The ⁴D terms of g¹³ with Coulomb repulsion in a trap: a test of Hund's first rule by pair counting

13 electrons occupy the 18 states of one l = 4 shell, without spin–orbit coupling. With n_λ the number of pairs of orbital angular momentum λ,
H = 100 n₀ + 37 n₁ + 25 n₂ − 2 n₃ − 5 n₄ − 21 n₅ − 14 n₆ − 21 n₇ + 26 n₈,
scaled and rounded from Coulomb repulsion between nodeless oscillator orbitals, less its monopole part. Bound E, the lowest of the six ⁴D terms, and compare it with the term that Hund's rules pick.

Bounds are rounded outwards (lower ones down, upper ones up), the certificate's collected terms down, and the distance to Hund's term up. Gaps and percentages come from the printed numbers.

Hund's term ⁶N occurs once and contains the determinant with m = 4, …, −4 up and m = 4, 3, 2, 1 down. That has n₀ = 4/9, n₁ = 13/3, n₂ = 20/9, n₃ ≈ 10.62, n₄ = 4, n₅ ≈ 17.57, n₆ = 52/9, n₇ ≈ 25.48 and n₈ = 68/9, so, from the unrounded numbers, E(⁶N) ≈ −569.404.

Minimizing ⟨H⟩ over mean n_λ ≥ 0, under conditions that every state obeys, bounds E from below. Of the 78 pairs, spin 3/2 makes Y = n₁ + n₃ + n₅ + n₇ = S(S + 1)/2 + 3·13·11/8 = 111/2 triplets. L = 2 fixes X = 2 n₁ + 6 n₂ + 12 n₃ + 20 n₄ + 30 n₅ + 42 n₆ + 56 n₇ + 72 n₈ at 6 + 13·11·20 = 2866. So E ≥ −1480.5, at n₅ ≈ 45.65, n₆ = 45/2 and n₇ = 128/13. The squares of the charge and spin multipoles of rank k ≤ 8 can't be negative: G_k = 13 + 2 Σ R_k n_λ ≥ 0 and G′_k = 39 + 2 (Σ_(λ odd) − 3 Σ_(λ even)) R_k n_λ ≥ 0, with the 6j symbol R_k = 9(−1)^λ{4 4 λ; 4 4 k}. The five holes form pairs too. In a channel of w = 2λ + 1 (singlet) or 3(2λ + 1) (triplet) states, reordering the operators counts h_λ = n_λ + w(1 − 2·13/18) ≥ 0 of them, so n₀ ≥ 4/9, n₁ ≥ 4, n₂ ≥ 20/9, n₃ ≥ 28/3, n₄ ≥ 4, n₅ ≥ 44/3, n₆ ≥ 52/9, n₇ ≥ 20 and n₈ ≥ 68/9. With v particles unpaired (the seniority), the quasi-spin Casimir gives n₀ = (13 − v)(7 − v)/36. Only v = 5 occurs here, so n₀ = 4/9.

Each step imposes the violated condition that raises the bound most. Only the closest runners-up are named, and bounds come from the unrounded minima.
1. G₂ = 13 + (1540 n₀ + 1309 n₁ + 883 n₂ + 334 n₃ − 230 n₄ − 665 n₅ − 791 n₆ − 392 n₇ + 784 n₈)/770 is −54.6 there. Imposing G₂ ≥ 0 gives E ≥ −829.8, at n₂ ≈ 6.24, n₃ ≈ 13.74, n₄ ≈ 16.26 and n₇ ≈ 41.76. In its place, n₈ ≥ 68/9 would give −1178.3, n₁ ≥ 4 would give −1248.5 and G′₆ (which was −29) would give −1270.5.
2. G₄ = 13 + (2002 n₀ + 1001 n₁ − 299 n₂ − 949 n₃ − 467 n₄ + 581 n₅ + 721 n₆ − 784 n₇ + 196 n₈)/1001 is −42.2 there. Imposing G₄ ≥ 0 gives E ≥ −616.9, at n₂ ≈ 17.98, n₅ ≈ 25.45, n₆ = 23/50, n₇ ≈ 30.05 and n₈ ≈ 4.06. In its place, n₈ ≥ 68/9 would give −713.6, n₅ ≥ 44/3 would give −714.8 and G′₇ (which was −23) would give −752.5.
3. Imposing n₀ ≥ 4/9 gives E ≥ −597.2, at n₀ = 4/9, n₂ ≈ 17.66, n₅ ≈ 24.62, n₆ ≈ 0.798, n₇ ≈ 30.88 and n₈ ≈ 3.59. In its place, G₆ (which was −30) would give −600.6.
4. G₆ = 13 + (2860 n₀ − 143 n₁ − 1469 n₂ + 442 n₃ + 1030 n₄ − 1205 n₅ + 601 n₆ − 152 n₇ + 16 n₈)/1430 is −27.9 there. Imposing G₆ ≥ 0 gives E ≥ −582.0, at n₀ = 4/9, n₂ ≈ 4.84, n₃ ≈ 17.10, n₅ ≈ 18.94, n₆ ≈ 8.86, n₇ ≈ 19.46 and n₈ ≈ 8.36. In its place, G′₂ (which was −70) would give −582.5.
5. Imposing n₁ ≥ 4 gives E ≥ −577.5, at n₀ = 4/9, n₁ = 4, n₂ ≈ 7.38, n₃ ≈ 10.32, n₅ ≈ 12.89, n₆ ≈ 11.26, n₇ ≈ 28.30 and n₈ ≈ 3.41. In its place, G₇ (which was −9.1) would give −579.0.
6. Imposing n₈ ≥ 68/9 gives E ≥ −570.6, at n₀ = 4/9, n₁ = 4, n₂ ≈ 2.38, n₃ ≈ 6.48, n₄ ≈ 12.12, n₅ ≈ 20.83, n₇ ≈ 24.19 and n₈ = 68/9. In its place, G₃ (which was −14) would give −574.2.
7. G′₆ = 39 − (8580 n₀ + 143 n₁ − 4407 n₂ − 442 n₃ + 3090 n₄ + 1205 n₅ + 1803 n₆ + 152 n₇ + 48 n₈)/1430 is −1.3 there. Imposing G′₆ ≥ 0 gives E ≥ −567.3, at n₀ = 4/9, n₁ = 4, n₂ ≈ 2.71, n₃ ≈ 6.13, n₄ ≈ 11.79, n₅ ≈ 21.25, n₇ ≈ 24.13 and n₈ = 68/9. In its place, n₆ ≥ 52/9 would give −568.6.
8. Imposing n₆ ≥ 52/9 gives E ≥ −566.5, at n₀ = 4/9, n₁ = 4, n₂ ≈ 0.650, n₃ ≈ 12.17, n₄ ≈ 8.07, n₅ ≈ 17.02, n₆ = 52/9, n₇ ≈ 22.31 and n₈ = 68/9. In its place, G₅ (which was −11) would give −566.5.
9. Imposing n₂ ≥ 20/9 gives E ≥ −551.0, at n₀ = 4/9, n₁ = 4, n₂ = 20/9, n₃ ≈ 10.50, n₄ = 13/2, n₅ ≈ 19.00, n₆ = 52/9, n₇ ≈ 22.00 and n₈ = 68/9.
Now all 25 hold. For a certificate, subtract the conditions with rounded multipliers, collect terms, and give all 78 pairs the lowest coefficient:
H ≥ H − 12.315 G₂ − 73.333 h₀ − 21.727 h₁ − 23.515 h₈ − 3.6667 h₆ − 9.8485 h₂ + 7.3636 (Y − 111/2) + 0.16793 (X − 2866)
≥ −709.822 + 2.037 n₀ + 2.036 n₁ + 2.036 n₂ + 2.036 n₃ + 2.037 n₄ + 2.037 n₅ + 2.037 n₆ + 2.037 n₇ + 2.037 n₈
≥ −709.822 + 78·2.036 ≥ −551.1. The unrounded certificate, which isn't printed, proves the stronger −551.0.

The best ⁴D vector in 84 determinants, with n_λ ≈ 0.44, 4.39, 2.63, 11.13, 5.18, 17.66, 6.68, 22.31, 7.56, gives E ≤ −511.6. Its excess of 39.5 over −551.1 comes from the certificate's terms (multiplier times value in the unrounded state), led by 12.315·1.89 for G₂ (59%), 21.727·0.393 for h₁ (22%), 9.8485·0.413 for h₂ (10%) and 3.6667·0.901 for h₆ (8%). The linear program (5 ms) leaves a gap of 68% of 57.9, that vector's distance to ⁶N. For O cubic in the fermion operators, O†O + OO† ≥ 0 has no three-body part. These T1 and T2 conditions (0.1 s) raise the bound to −533.7 (gap 38%).
So 35.7 ≤ E − E(⁶N) ≤ 57.9, with the lower bound from the run with T1 and T2, whose own certificate isn't printed. The ⁴D terms obey Hund's first rule, as is proved from step 7 on.

Lower and upper bounds on the lowest term of each of these types, measured from ⁶N:
term | how many | linear program | + T1, T2 | at most
⁴S | 1 | 19.4 | 36.9 | 69.3
⁴P | 4 | 19.1 | 36.5 | 68.7
⁴D | 6 | 18.4 | 35.7 | 57.9
⁴F | 8 | 17.4 | 34.6 | 52.2
⁴G | 9 | 16.1 | 33.0 | 50.8
⁴H | 9 | 14.4 | 31.0 | 48.1
⁴I | 9 | 12.4 | 28.6 | 47.8
⁴K | 8 | 10.0 | 25.9 | 53.1
⁴L | 7 | 7.3 | 22.7 | 41.5